Quenched free energy of a disordered Blume–Capel chain

An infinite chain has spins σ = 0, ±1. A step adds a spin, with weight x^(1 + σσ′) for its bond, times u if it is ±1 or v if it is 0. Steps are independently of type A with (u, v) = (5, 1) or B with (u, v) = (1, 5), with probabilities 3/4 and 1/4, and x = 4 throughout. Bound γ = lim ⟨ln Z⟩/N = −βf per step.

Bounds are rounded outwards (lower ones down, upper ones up), as are the least and greatest ratios below. Gaps come from the printed numbers.

The state is the last spin, ±1 or 0. From the old state (row) to the new (column), the transfer matrices are A = [85 4; 40 4] and B = [17 20; 8 20].

By Jensen, averaging Z itself bounds γ from above: (3/4)A + (1/4)B = [68 8; 32 8] has the characteristic polynomial λ² − 76λ + 288 and top eigenvalue 72, so γ ≤ 4.2767. Multiplying each type's matrix by some c > 0 only adds ⟨ln c⟩ to γ, but can improve this annealed bound (Morita). Annealing shifts the types' frequencies to 0.904 and 0.096, and c = (1, 3) counters that. It gives [153 36; 72 36]/2, with eigenvalue (189 + 27√33)/4 ≈ 86.0258, and subtracting (1/4) ln 3 leaves γ ≤ 4.1800. Such weights on runs of 2, 3 and 4 steps give 4.1796766, 4.1796733 and 4.1796732. From below, ln Z is convex in the entries' logarithms, so each entry may be replaced by its geometric mean: [56.8429 5.98140; 26.7496 5.98140] has eigenvalue 59.8150, and γ ≥ 4.0912.

End the product of matrices with the column e = (2, 1), which doesn't change γ. A step M after the k steps W multiplies Z by a weighted mean of the ratios of WMe's components to We's, whatever came earlier. So the mean logarithms of the least and greatest ratio bound γ.
k = 0: Ae = (174, 84): 84 to 87; Be = (54, 36): 27 to 36. So (3/4) ln 84 + (1/4) ln 27 ≤ γ ≤ (3/4) ln 87 + (1/4) ln 36, or 4.147 ≤ γ ≤ 4.246.
k = 1: AAe = (15126, 7296): 608/7 to 2521/29; ABe = (4734, 2304): 789/29 to 192/7; BAe = (4638, 3072): 256/3 to 773/9; BBe = (1638, 1152): 91/3 to 32. So (9/16) ln(608/7) + (3/16) ln(789/29) + (3/16) ln(256/3) + (1/16) ln(91/3) ≤ γ ≤ (9/16) ln(2521/29) + (3/16) ln(192/7) + (3/16) ln(773/9) + (1/16) ln 32, or 4.1775 ≤ γ ≤ 4.1842.
k = 2: AAAe = (1314894, 634224): 86.927 to 86.930; AABe = (411606, 198576): 27.211 to 27.218; ABAe = (406518, 197808): 4121/48 to 85.872; ABBe = (143838, 70128): 30.384 to 487/16; BAAe = (403062, 266928): 5561/64 to 86.905; BABe = (126558, 83952): 27.287 to 1749/64; BBAe = (140286, 98544): 2053/24 to 85.645; BBBe = (50886, 36144): 2827/91 to 251/8. The unrounded ratios give 4.17952 ≤ γ ≤ 4.17998.
k = 3: AAAAe = (114302886, 55132656): 86.929 to 86.930; AAABe = (35780814, 17258544): 27.211 to 27.213; AABAe = (35345262, 17051952): 85.871 to 85.872; AABBe = (12506742, 6034032): 30.385 to 30.387; ABAAe = (35327982, 17190192): 86.903 to 86.904; ABABe = (11093238, 5398128): 27.288 to 27.290; ABBAe = (12318486, 6005616): 85.637 to 85.642; ABBBe = (4469886, 2180016): 31.075 to 31.087; BAAAe = (35037678, 23203632): 86.928 to 86.929; BAABe = (10968822, 7264368): 27.213 to 27.215; BABAe = (10866966, 7208304): 85.862 to 85.866; BABBe = (3847806, 2553264): 30.403 to 30.414; BBAAe = (12190614, 8563056): 86.895 to 86.899; BBABe = (3830526, 2691504): 27.305 to 27.313; BBBAe = (4355742, 3093168): 85.579 to 85.599; BBBBe = (1587942, 1129968): 31.205 to 31.263. The unrounded ratios give 4.179663 ≤ γ ≤ 4.179695.

Gaps are relative to the plain annealed bound's excess over the last row's midpoint, 0.0970.
k | sequences | γ ≥ | γ ≤ | gap | time
3 | 16 | 4.179663 | 4.179695 | 0.033% | <0.01 s
4 | 32 | 4.1796725 | 4.1796747 | 0.0023% | <0.01 s
5 | 64 | 4.17967314 | 4.17967330 | 0.00016% | <0.01 s

The periodic chain AABA grows at 4.1716 per step, below γ. Long pure stretches, with eigenvalues (89 + √7201)/2 and (37 + √649)/2, give 4.2092, above γ.